Temple's inequality by Wick ordering in two dimensions

(a) A particle in two dimensions has H = −∇² + V with V = x²y²/10 + 2y⁴ + x² + y² (ħ²/2m = 1). E₀ is its lowest energy. Enclose E₀ from the mean and variance of H in a Gaussian.
(b) As in (a), with V = x²y² + 2y⁴ + x² + y².

Bounds are rounded outwards (lower ones down, upper ones up), and energy variances are rounded up. Gaps and percentages come from the rounded numbers as printed.

(a) The ground state is unchanged by every reversal of coordinates that keeps V; let E₁ be the next such level. With V₀ = x² + y²,
  V − V₀ = 2y⁴ + x²y²/10
V₀'s first such excited state is the one that grows as x² times its Gaussian, at 1 + 1 + 2 + 2 = 6, so E₁ ≥ 6 = ρ. If E₁ ≥ ρ, then (H − E₀)(H − ρ) ≥ 0, so a state of mean energy η < ρ and variance σ² gives Temple's bounds η − σ²/(ρ − η) ≤ E₀ ≤ η.

If a Gaussian φ² gives x the variance α, the Wick powers :x²: = x² − α, :x³: = x³ − 3αx and :x⁴: = x⁴ − 6αx² + 3α² are orthogonal, with ⟨(:xⁿ:)²⟩ = n!αⁿ. Mixed powers are their products. In them, the constant term of Hφ/φ is η and the rest gives σ².

Take φ = e^(−x²/2 − y²), with variances (1/2, 1/4). Then
  Hφ/φ = x²y²/10 + 2y⁴ − 3y² + 3
    = (1/10):x²y²: + 2:y⁴: + (1/40):x²: + (1/20):y²: + 211/80
  σ² = (1/10)²(1/16) + 2²(3/32) + (1/40)²(1/2) + (1/20)²(1/8) ≤ 0.377
with 99.5% of that from :y⁴:. So η = 211/80 and E₀ ≥ 211/80 − 0.377/(6 − 211/80) > 2.525.

So 2.525 ≤ E₀ ≤ 2.638, a gap of 4.3% of the zero-point energy. Numerically (uncertified) E₀ ≈ 2.6202. On the same scale the lower bound misses it by 3.6%, and the upper by 0.68%.

(b) With V₀ = x² + y²,
  V − V₀ = 2y⁴ + x²y²
V₀'s first such excited state is the one that grows as x² times its Gaussian, at 1 + 1 + 2 + 2 = 6, so E₁ ≥ 6 = ρ.

Take φ = e^(−x²/2 − y²), with variances (1/2, 1/4). Then
  Hφ/φ = x²y² + 2y⁴ − 3y² + 3
    = :x²y²: + 2:y⁴: + (1/4):x²: + (1/2):y²: + 11/4
  σ² = (1/16) + 2²(3/32) + (1/4)²(1/2) + (1/2)²(1/8) ≤ 0.5
with 75% of that from :y⁴:. So η = 11/4 and E₀ ≥ 11/4 − 0.5/(6 − 11/4) = 135/52 > 2.596.

Take φ = e^(−x²/2 − 9y²/8), with variances (1/2, 2/9). Then
  Hφ/φ = x²y² + 2y⁴ − 65y²/16 + 13/4
    = :x²y²: + 2:y⁴: + (2/9):x²: − (43/48):y²: + 595/216
  σ² = (4/81) + 2²(128/2187) + (2/9)²(1/2) + (43/48)²(8/81) ≤ 0.388
with 60% of that from :y⁴:. So η = 595/216 and E₀ ≥ 595/216 − 0.388/(6 − 595/216) > 2.635.

So 2.635 ≤ E₀ ≤ 2.750, a gap of 4.2% of the zero-point energy. Numerically (uncertified) E₀ ≈ 2.7233. On the same scale the lower bounds 2.596 and 2.635 miss it by 4.7% and 3.2%, and the upper bounds 2.750 and 2.755 by 0.98% and 1.2%.